A one-dimensional mixture of two Bose gases with contact repulsion

Spinless particles fill an infinite line, with ħ = 1, total density 1 and pair potentials λc δ(x − x′). We bound the ground-state energy per particle, E, at λ = 0.02, 0.2, 1 and 10.

Species | Density | Mass | c with A | c with B
A (boson) | 0.2 | 1 | 4 | 4
B (boson) | 0.8 | 1 | 4 | 5

Bounds on E and e(γ) are rounded outwards (lower ones down, upper ones up). Gaps come from the printed numbers.

A Lieb–Liniger gas of density n, inverse mass μ and coupling g has the energy density μn³e(γ)/2, with γ = g/(μn). Here e rises from γ at weak coupling to π²/3, and is enclosed from its integral equation, at the unrounded γ. The lowest state of any symmetry is bosonic, so this is a lower bound for any set of species that share μ and g. Split H into such pieces, where the μ's of those that hold a species add to at most its 1/mass, and the g's of those that hold a pair to at most its λc. The pieces' energies add to a lower bound.

λ | Piece | n | μ | g | γ | e(γ) ≥ | Energy
0.02 | AB | 1 | 0.83 | 0.08 | 0.0964 | 0.084287 | 0.0349791
0.02 | B | 0.8 | 0.17 | 0.02 | 0.147 | 0.12452 | 0.0054191
So E ≥ 0.040398.
0.2 | AB | 1 | 0.84 | 0.8 | 0.952 | 0.6156 | 0.25855
0.2 | B | 0.8 | 0.16 | 0.2 | 1.56 | 0.8874 | 0.03635
So E ≥ 0.2949.
1 | AB | 1 | 0.88 | 4 | 4.55 | 1.6899 | 0.74356
1 | B | 0.8 | 0.12 | 1 | 10.4 | 2.3393 | 0.07186
So E ≥ 0.8154.
10 | AB | 1 | 1 | 40 | 40.0 | 2.9848 | 1.49240
So E ≥ 1.4924. Unused coupling: BB 10.

From above, a group of species shares one Lieb–Liniger wavefunction, with μ averaged over its particles and g over its pairs. Groups that overlap are independent, and add the mean field λc n n′ for each two of their species.

λ | Group | n | μ | g | γ | e(γ) ≤ | Energy
0.02 | AB | 1 | 1 | 0.0928 | 0.0928 | 0.081361 | 0.0406805
So E ≤ 0.040681.
0.2 | AB | 1 | 1 | 0.928 | 0.928 | 0.6035 | 0.30175
So E ≤ 0.3018.
1 | AB | 1 | 1 | 4.64 | 4.64 | 1.7071 | 0.85355
So E ≤ 0.8536.
10 | AB | 1 | 1 | 46.4 | 46.4 | 3.0242 | 1.51210
So E ≤ 1.5121.

Method | λ = 0.02 | λ = 0.2 | λ = 1 | λ = 10
E ≥, pieces of one species (0.02 s per λ) | 0.028668 | 0.1998 | 0.5105 | 0.8037
E ≥, pieces of up to two species (0.05 s) | 0.040398 | 0.2949 | 0.8154 | 1.4924
E ≤, all independent | 0.041471 | 0.3279 | 1.1506 | 7.2038
E ≤, one group | 0.040681 | 0.3018 | 0.8536 | 1.5121
E ≤, all apart | 0.041901 | 0.3090 | 0.8652 | 1.5154
E ≤, best grouping | 0.040681 | 0.3018 | 0.8536 | 1.5121
best gap/upper bound | 0.70% | 2.3% | 4.5% | 1.3%